An electron in a layer with image forces and an electric field: local-energy bounds

In effective atomic units, H = −½ d²/dz² − 0.25/z − ½z − 0.125/(3 − z) acts in the 1D continuum region 0 < z < 3, with ψ = 0 on both walls. Each wall attracts the electron through one image charge, and images of images are neglected. The electric force is 0.5, towards the right wall. Bound E, the lowest level, from both sides.

Bounds are rounded outwards (lower ones down, upper ones up). Gaps come from the printed numbers.

Put z = 3x and write ψ = f(x). On 0 < x < 1,
  Hf = [−(4x − 4x²)f″ − (6 − 3x + 108x² − 108x³)f]/(72x − 72x²).
The boundary conditions are f(0) = 0 and f(1) = 0. If f > 0 inside, E lies between the extremes of the local energy e = Hf/f (Barta). For e to stay finite, f needs f″(0) = −(3/2)f′(0) and f″(1) = (3/4)f′(1).

For f = a₀ + a₁x + a₂x² + a₃x³ + a₄x⁴ that means a₀ = 0, 3a₁ + 4a₂ = 0, a₀ + a₁ + a₂ + a₃ + a₄ = 0 and 3a₁ − 2a₂ − 15a₃ − 36a₄ = 0, so f = 28x − 21x² − 18x³ + 11x⁴ = x(1 − x)(28 + 7x − 11x²). Then e = (158 − 997x − 252x² + 396x³)/(672 + 168x − 264x²), which is least at x = 1 and greatest at x = 0, so −695/576 ≤ E ≤ 79/336.

Degree 5 allows:
  f = x(1 − x)(12 + 3x + 16x² − 15x³) = 12x − 9x² + 13x³ − 31x⁴ + 15x⁵,
  f′ = 12 − 18x + 39x² − 124x³ + 75x⁴,
  f″ = −18 + 78x − 372x² + 300x³,
  (72x − 72x²)·Hf = −294x² + 399x³ − 195x⁴ − 1359x⁵ + 4797x⁶ − 4968x⁷ + 1620x⁸,
  e = (−98 − 63x − 93x² − 576x³ + 540x⁴)/(288 + 72x + 384x² − 360x³).
Expand both polynomials in x^j(1 − x)^(4 − j):
j | numerator | denominator | ratio
0 | −98 | 288 | −0.340
1 | −455 | 1224 | −0.372
2 | −870 | 2328 | −0.374
3 | −1343 | 1776 | −0.756
4 | −290 | 384 | −0.755
The denominators are positive, so f has no other zero and e is a weighted mean of the ratios. Rows 3 and 0, rounded outwards, prove −0.757 ≤ E ≤ −0.340.

Degree 9 does better:
  f = x(1 − x)(28 + 7x + 54x² − 30x³ + 18x⁴ − 37x⁵ − 2x⁶ + 10x⁷) = 28x − 21x² + 47x³ − 84x⁴ + 48x⁵ − 55x⁶ + 35x⁷ + 12x⁸ − 10x⁹,
  f′ = 28 − 42x + 141x² − 336x³ + 240x⁴ − 330x⁵ + 245x⁶ + 96x⁷ − 90x⁸,
  f″ = −42 + 282x − 1008x² + 960x³ − 1650x⁴ + 1470x⁵ + 672x⁶ − 720x⁷,
  (72x − 72x²)·Hf = −1086x² + 1791x³ − 1935x⁴ + 2556x⁵ + 2142x⁶ − 11439x⁷ + 16725x⁸ − 12504x⁹ + 2454x¹⁰ + 2376x¹¹ − 1080x¹²,
  e = (−362 − 127x − 537x² − 95x³ + 1061x⁴ − 1596x⁵ + 1322x⁶ + 72x⁷ − 360x⁸)/(672 + 168x + 1296x² − 720x³ + 432x⁴ − 888x⁵ − 48x⁶ + 240x⁷).
Expand both polynomials in x^j(1 − x)^(8 − j):
j | numerator | denominator | ratio
0 | −362 | 672 | −0.5387
1 | −3023 | 5544 | −0.5453
2 | −11562 | 21288 | −0.5431
3 | −26256 | 48216 | −0.5445
4 | −37254 | 69192 | −0.5384
5 | −33759 | 63072 | −0.5352
6 | −18908 | 34464 | −0.5486
7 | −5310 | 9936 | −0.5344
8 | −622 | 1152 | −0.5399
Rows 6 and 7, rounded outwards, prove −0.5487 ≤ E ≤ −0.5344. Subdivision sharpens that to −0.5430 ≤ E ≤ −0.5386, with e least near x = 0.20.

The next level is Δ ≈ 1.61 higher. Polynomials fitted to flatten e about a numerical solution's energy, checked exactly, give:
degree | lower | upper | gap/Δ | seconds
6 | −0.576 | −0.496 | 0.050 | 0.008
8 | −0.5429 | −0.5389 | 0.0025 | 0.01
10 | −0.54095 | −0.54060 | 2.2e-4 | 0.02
12 | −0.5407761 | −0.5407710 | 3.2e-6 | 0.02
15 | −0.540773567 | −0.540773551 | 9.9e-9 | 0.03

At E ≈ −0.5408 the eigenfunction's series begins x − 0.75x² + 1.68x³ − 3.08x⁴ + 1.99x⁵, and f/28 begins x − 0.75x² + 1.68x³ − 3x⁴ + 1.71x⁵. The printed f of degree 9 has ⟨z⟩ ≈ 1.657, against 1.657 for the eigenfunction (both uncertified). Its bounds are 0.0027 Δ apart, while its mean energy is only 2.8e-7 Δ above E (from unrounded values).

The lowest level of H + gz is concave in g, with slope ⟨z⟩. Local-energy bounds put it above −0.524228 at g = 0.01, above −0.557357 at g = −0.01 and below −0.540773 at g = 0. The two chords give 1.6545 ≤ ⟨z⟩ ≤ 1.6584.